Ground-state bootstrap of a Fermi–Pasta–Ulam–Tsingou chain with fixed ends

On the whole of ℝ², with ħ = 1, H = ½(p_x² + p_y²) + V and
  V = 0.5[x² + (y − x)² + y²] + 0.25[x⁴ + (y − x)⁴ + y⁴] − y².
Bound the ground energy E₀ on both sides.

Bounds, including derived ones, are rounded outwards (lower ones down, upper ones up). Widths and growth factors come from the printed numbers, and keep two significant digits.

Expanded, V = 0.5x⁴ − x³y + 1.5x²y² − xy³ + 0.5y⁴ + x² − xy. The ground state is invariant under (x, y) → (−x, −y). The partial derivatives of V are
  V_x = 2x³ − 3x²y + 3xy² − y³ + 2x − y
  V_y = −x³ + 3x²y − 3xy² + 2y³ − x
Stationarity, ⟨[H, O]⟩ = 0, gives
  O = xp_x: ⟨p_x²⟩ = 2⟨x⁴⟩ − 3⟨x³y⟩ + 3⟨x²y²⟩ − ⟨xy³⟩ + 2⟨x²⟩ − ⟨xy⟩
  O = yp_y: ⟨p_y²⟩ = −⟨x³y⟩ + 3⟨x²y²⟩ − 3⟨xy³⟩ + 2⟨y⁴⟩ − ⟨xy⟩
  O = xp_y − yp_x: −⟨x⁴⟩ + ⟨x³y⟩ − ⟨xy³⟩ + ⟨y⁴⟩ − ⟨x²⟩ − 2⟨xy⟩ + ⟨y²⟩ = 0
So E₀ = ⟨ε⟩, with ε = 1.5x⁴ − 3x³y + 4.5x²y² − 3xy³ + 1.5y⁴ + 2x² − 2xy.

Every state has ⟨O†O⟩ ≥ 0, and the ground state also has ⟨O†[H, O]⟩ ≥ 0, as O cannot lower its energy. For O = ∂_x + W, with a polynomial W, these are ⟨P⟩ ≥ 0 and ⟨N⟩ ≥ 0, where
  P = xV_x + W² − W_x, N = ½V_xx − 2WV_x + 0.5|∇W|², and likewise in the other variables.

From below:
  O = ∂_x + 1.8x − 0.6y: P₁ = 2x⁴ − 3x³y + 3x²y² − xy³ + 5.24x² − 3.16xy + 0.36y² − 1.8
  O = ∂_y − 0.6x + 1.1y: P₂ = −x³y + 3x²y² − 3xy³ + 2y⁴ + 0.36x² − 2.32xy + 1.21y² − 1.1
  ε − 0.5P₁ − 0.5P₂ = 0.5x⁴ − x³y + 1.5x²y² − xy³ + 0.5y⁴ − 0.8x² + 0.74xy − 0.785y² + 1.45
This equals 1.08 + vᵀGv, where the positive pivots of G's Gaussian elimination show that it is a sum of squares:
  v = (y², xy, x², 1), G = [0.5, −0.5, 0.46, −0.3925; −0.5, 0.58, −0.5, 0.37; 0.46, −0.5, 0.5, −0.4; −0.3925, 0.37, −0.4, 0.37], pivots ≈ 0.50, 0.080, 0.057, 0.011
Hence E₀ ≥ 1.08.

From above:
  O = ∂_x + 2.29x − 0.114y: N₃ = −9.16x⁴ + 14.196x³y − 14.424x²y² + 5.264xy³ − 0.228y⁴ − 6.16x² + 2.036xy + 1.272y² + 3.628548
  O = ∂_y − 0.114x + 2.08y: N₄ = −0.228x⁴ + 4.844x³y − 13.164x²y² + 12.936xy³ − 8.32y⁴ + 1.272x² + 1.16xy + 3y² + 2.169698
  −ε − 0.22N₃ − 0.26N₄ = 0.57448x⁴ − 1.38256x³y + 2.09592x²y² − 1.52144xy³ + 0.71336y⁴ − 0.97552x² + 1.25048xy − 1.05984y² − 1.36240204
This equals −1.8 + vᵀGv:
  v = (y², xy, x², 1), G = [0.71336, −0.76072, 0.57, −0.52992; −0.76072, 0.95592, −0.69128, 0.62524; 0.57, −0.69128, 0.57448, −0.48776; −0.52992, 0.62524, −0.48776, 0.43759796], pivots ≈ 0.71, 0.14, 0.071, 0.0065
Hence E₀ ≤ 1.8.

Give weight 1 to x and y and weight 2 to each momentum. Both conditions, for all O up to a total weight, and stationarity, for products of two such O, form a semidefinite program in the moments. Its least and greatest ⟨H⟩ bound E₀, and its duals are checked exactly. The width between the bounds is relative to the zero-point energy, E₀ − min V ≈ 1.39.

constraints | free moments | lower | upper | width | seconds
⟨V⟩ with position moments only | 8 | −0.0556 | none | — | 0.03
weight 2, without ⟨O†[H, O]⟩ ≥ 0 | 7 | 1.12 | none | — | 0.03
weight 2 (8 operators) | 7 | 1.12 | 1.60 | 0.35 | 0.05
weight 3 (16 operators) | 15 | 1.3333 | 1.356 | 0.016 | 0.08
weight 4 (30 operators) | 24 | 1.3350543 | 1.335148 | 6.7×10⁻⁵ | 0.2
weight 5 (50 operators) | 39 | 1.33505900 | 1.33505916 | 1.2×10⁻⁷ | 0.8

Trial states give E₀ ≤ 1.50 (Hartree product) and E₀ ≤ 1.33505902 (44 oscillator states a variable). The bootstrap's upper bound passes the first at weight 3.

With constraints left out at weight 4, each bound's distance from the opposite end of the best interval, [1.33505900, 1.33505902], grows by the factor in brackets:

restriction | lower | upper
no product of two momenta | 1.335007 (×11) | 1.33528 (×2.5)
⟨O†O⟩ only without momenta | 1.17 (×35000) | 1.353 (×200)
⟨O†O⟩ only to weight 3 | 1.33434 (×150) | 1.3396 (×51)
no O of weight 4 acts on x | 1.33455 (×110) | 1.347 (×130)
no O of weight 4 acts on y | 1.3336 (×310) | 1.351 (×180)

The same constraints bound other means. The further columns are uncertified.

mean of | certified at weight 4 | a loose optimum at weight 2, without ⟨O†[H, O]⟩ ≥ 0 | Hartree product state
x² | [0.31526, 0.31535] | 0.36 | 0.24
y² | [0.43726, 0.43752] | 0.60 | 0.32
xy | [0.15425, 0.15438] | 0.21 | 0 within 10⁻⁴
x⁴ | [0.28283, 0.28300] | 0.23 | 0.17
p_x² | [0.96513, 0.96521] | 0.88 | 1.04

The covariance of x and y is in [0.15425, 0.15438], so they are correlated. The variance of y is at least 0.437, so the dipole sum rule makes its polarizability at least 4 × 0.437² ≥ 0.763. The harmonic approximation min V + ½Σω, with min V ≈ −0.0556 and ω ≈ 0.862, 1.895, gives 1.3229, which is provably too low.